Is the CCSD density matrix that of any state? HSAl with Al–S at 2.7 Å, (8e, 8o)

The model geometry is Cs, with these bond lengths in Å: Al–S 2.25; S–H 1.35. Angle: H–S–Al 90°. From there Al–S is set to 2.7 Å, the pieces moving rigidly. H is the Coulomb Hamiltonian of 8 electrons in the 8 natural orbitals of a ¹A′ CASSCF/cc-pVDZ solution, with 11 inner orbitals (9 a′, 2 a″) kept full. This finite model is defined by its integrals in double precision, and its lower bounds say nothing about the continuum.

Orbitals (Cs labels; main atomic weights):
1 (a″): S 3pπ
2 (a′): σ(S–H); S 3p 58%, H 1s 38%
3 (a′): σ(Al–S); S 3p 69%, Al 3p 13%
4 (a′): on Al; Al 3s 83%, Al 3p 13%
5 (a′): Al 3p
6 (a″): Al 3pπ
7 (a′): σ*(Al–S); Al 3p 59%, S 3p 23%, non-valence 10%
8 (a′): σ*(S–H); H 1s 49%, S 3p 36%

The determinant Φ with occupations |22220000⟩ lies at −640.0379 hartree. E is H's lowest singlet eigenvalue, in millihartree (mEh) from there, and −E will be called the correlation energy. Which positivity conditions do the CCSD moments break, and does that take the CCSD energy below E?

Energy bounds are rounded outwards (lower ones down, upper ones up), and the Hartree–Fock, MP2, CCSD and CCSD(T) energies towards E. The bounds' gaps, and the percentages that follow, come from the printed numbers.

⟨H⟩ is linear in the one- and two-electron density matrices (the moments), so its minimum under conditions that every state obeys is a lower bound, here certified in interval arithmetic. The minimizing moments are called the optimum. With annihilators a, occupations n = a†a and their total N, ⟨B†B⟩ ≥ 0 for any linear combination B of monomials aa (D), a†a† (Q) or a†a (G). For aaa (T1) or a†aa (T2), the three-electron terms cancel in ⟨B†B + BB†⟩ ≥ 0. The moments are spin-invariant, and obey the sum rules ⟨X(N − 8)⟩ = ⟨XS_z⟩ = 0 for X = 1 or a†a.

Full CI (924 ¹A′ functions) gives a state Ψ with the leading weights |22220000⟩ 0.915, |22202000⟩ 0.028, |22200200⟩ 0.020, |20220002⟩ 0.0081, |22020020⟩ 0.0079, |12120110⟩ 0.0044. Ψ proves E ≤ −62.875 and is numerically exact, so a lower bound's gap to that is its own slack. MP2, CCSD (iterated from the CISD amplitudes) and CCSD(T) are floating-point values for the same H, on the restricted Hartree–Fock solution that Φ relaxes to. Its HOMO–LUMO gap is 0.40 hartree. In mEh from Φ, it lies at −0.732, MP2 at −39.699, CCSD at −61.943 and CCSD(T) at −62.587.

The CCSD moments are symmetrized matrix elements between its left (Λ) and right states. They obey the sum rules and give its energy, but since the two states differ, squares need not be positive. Like the optima, they are uncertified. In this selection, n with no arrow counts both spins, and S is an orbital's spin.
rounded mean of | Ψ | CCSD | DQG+T1+T2 | DQG
n₁ | 1.989 | 1.992 | 1.989 | 1.977
n₂ | 1.975 | 1.976 | 1.975 | 1.972
n₃ | 1.970 | 1.972 | 1.969 | 1.960
n₄ | 1.892 | 1.894 | 1.892 | 1.876
n₅ | 0.060 | 0.059 | 0.061 | 0.077
n₆ | 0.053 | 0.049 | 0.053 | 0.065
n₇ | 0.035 | 0.032 | 0.036 | 0.043
n₈ | 0.025 | 0.025 | 0.026 | 0.030
a†₅↑a†₅↓a₄↓a₄↑ | −0.166 | −0.165 | −0.167 | −0.182
a†₆↑a†₆↓a₄↓a₄↑ | −0.139 | −0.139 | −0.139 | −0.150
a†₈↑a†₈↓a₂↓a₂↑ | −0.093 | −0.093 | −0.093 | −0.100
S₁·S₆ | −0.006 | −0.004 | −0.006 | −0.009
S₃·S₇ | −0.005 | −0.004 | −0.004 | −0.005

An eigenvalue is the least value of a condition's mean square over B with coefficients of norm 1. For the CCSD moments:
condition | eigenvalue | its operator B
D | −0.00007 | 0.79 a₅↓a₅↑ − 0.52 a₇↓a₇↑ + 0.14 a₈↓a₈↑ − 0.12 a₇↓a₅↑ + 0.12 a₇↑a₅↓ + …
Q | −0.00006 | 0.77 a†₃↑a†₃↓ − 0.33 a†₂↑a†₃↓ + 0.33 a†₂↓a†₃↑ + 0.27 a†₁↑a†₁↓ + 0.22 a†₃↑a†₄↓ + …
G | −0.00007 | 0.55 a†₁↑a₆↑ + 0.55 a†₁↓a₆↓ − 0.26 a†₂↑a₈↑ − 0.26 a†₂↓a₈↓ − 0.24 a†₃↑a₇↑ + …
T1 | above −10⁻⁵ | –
T2 | −0.00023 | 0.41 n₄↓a₄↑ − 0.36 n₅↑a₄↑ − 0.35 n₅↓a₄↑ + 0.28 n₇↑a₃↑ − 0.24 n₆↓a₄↑ + …

CCSD violates Q, for example on orbitals 1 [S 3pπ], 3 [σ(Al–S)], 6 [Al 3pπ] and 7 [σ*(Al–S)]. Take B₁ = a†₆↑a†₇↑ and B₂ = a†₁↑a†₃↑.
rounded mean of | Ψ | CCSD
B₁†B₁ = (1−n₆↑)(1−n₇↑) = 1 − n₆↑ − n₇↑ + n₆↑n₇↑ | 0.958139 | 0.960386
B₂†B₂ = (1−n₁↑)(1−n₃↑) = 1 − n₁↑ − n₃↑ + n₁↑n₃↑ | 0.001162 | 0.000650
B₁†B₂ = a₇↑a₆↑a†₁↑a†₃↑ = a†₁↑a†₃↑a₇↑a₆↑ | −0.028857 | −0.025108
In the last column the cross term's size exceeds the Cauchy–Schwarz limit √(0.960386×0.000650) = 0.024985. For B = B₁ + 36B₂, ⟨B†B⟩ = 0.960386 + 1296×0.000650 − 72×0.025108 = −0.004990, against 0.386387 in Ψ.

CCSD violates G, for example on orbitals 1 [S 3pπ], 2 [σ(S–H)], 5 [Al 3p] and 6 [Al 3pπ]. Take B₁ = a†₆↑a₂↓, B₂ = a†₆↑a₅↓ and B₃ = a†₁↑a₅↓.
rounded mean of | Ψ | CCSD
B₁†B₁ = n₂↓(1−n₆↑) = n₂↓ − n₂↓n₆↑ | 0.961912 | 0.963448
B₂†B₂ = n₅↓(1−n₆↑) = n₅↓ − n₅↓n₆↑ | 0.029994 | 0.029622
B₃†B₃ = (1−n₁↑)n₅↓ = n₅↓ − n₁↑n₅↓ | 0.000177 | 0.000011
B₁†B₂ = (1 − n₆↑)a†₂↓a₅↓ | 0.000093 | −0.000137
B₁†B₃ = a†₂↓a₆↑a†₁↑a₅↓ = a†₁↑a†₂↓a₆↑a₅↓ | −0.004025 | −0.003419
B₂†B₃ = −n₅↓a†₁↑a₆↑ | −0.000214 | −0.000418
For B = B₁ + 3B₂ + 191B₃, the last column gives ⟨B†B⟩ = 0.963448 + 9×0.029622 + 36481×0.000011 − 6×0.000137 − 382×0.003419 − 1146×0.000418 = −0.154571, against 5.906759 in Ψ.

The lower bounds L are:
conditions | L | gap over −E | seconds
DQ | −939.995 | 1395% | 0.1
DQG | −70.844 | 13% | 0.2
DQG+T1 | −65.681 | 4.5% | 0.5
DQG+T1+T2 | −63.041 | 0.26% | 4.2
Each comes with an identity ⟨H⟩ − L = a sum of squares, which holds for any moments that obey the sum rules. Split by condition, the certificates found give, in mEh:
certificate | moments | D | Q | G | T1 | T2 | rounding | ⟨H⟩ − L
DQ | Ψ | 408.291 | 468.828 | – | – | – | 0.001 | 877.120
DQ | CCSD | 408.146 | 469.907 | – | – | – | −0.001 | 878.052
DQG | Ψ | 0.559 | 2.090 | 5.319 | – | – | 0.001 | 7.969
DQG | CCSD | 0.577 | 2.243 | 6.081 | – | – | 0.000 | 8.901
DQG+T1 | Ψ | 0.053 | 0.350 | 1.067 | 1.334 | – | 0.002 | 2.806
DQG+T1 | CCSD | 0.061 | 0.464 | 1.888 | 1.326 | – | −0.001 | 3.738
DQG+T1+T2 | Ψ | 0.003 | 0.009 | 0.029 | 0.000 | 0.124 | 0.001 | 0.166
DQG+T1+T2 | CCSD | 0.023 | 0.052 | 0.143 | 0.000 | 0.881 | −0.001 | 1.098

CCSD is at least 0.932 mEh above E (about 1.5% of −E), although no state has its moments. CCSD(T) is at least 0.288 mEh above E (about 0.46% of −E). MP2 is at least 23.176 mEh above E (about 37% of −E).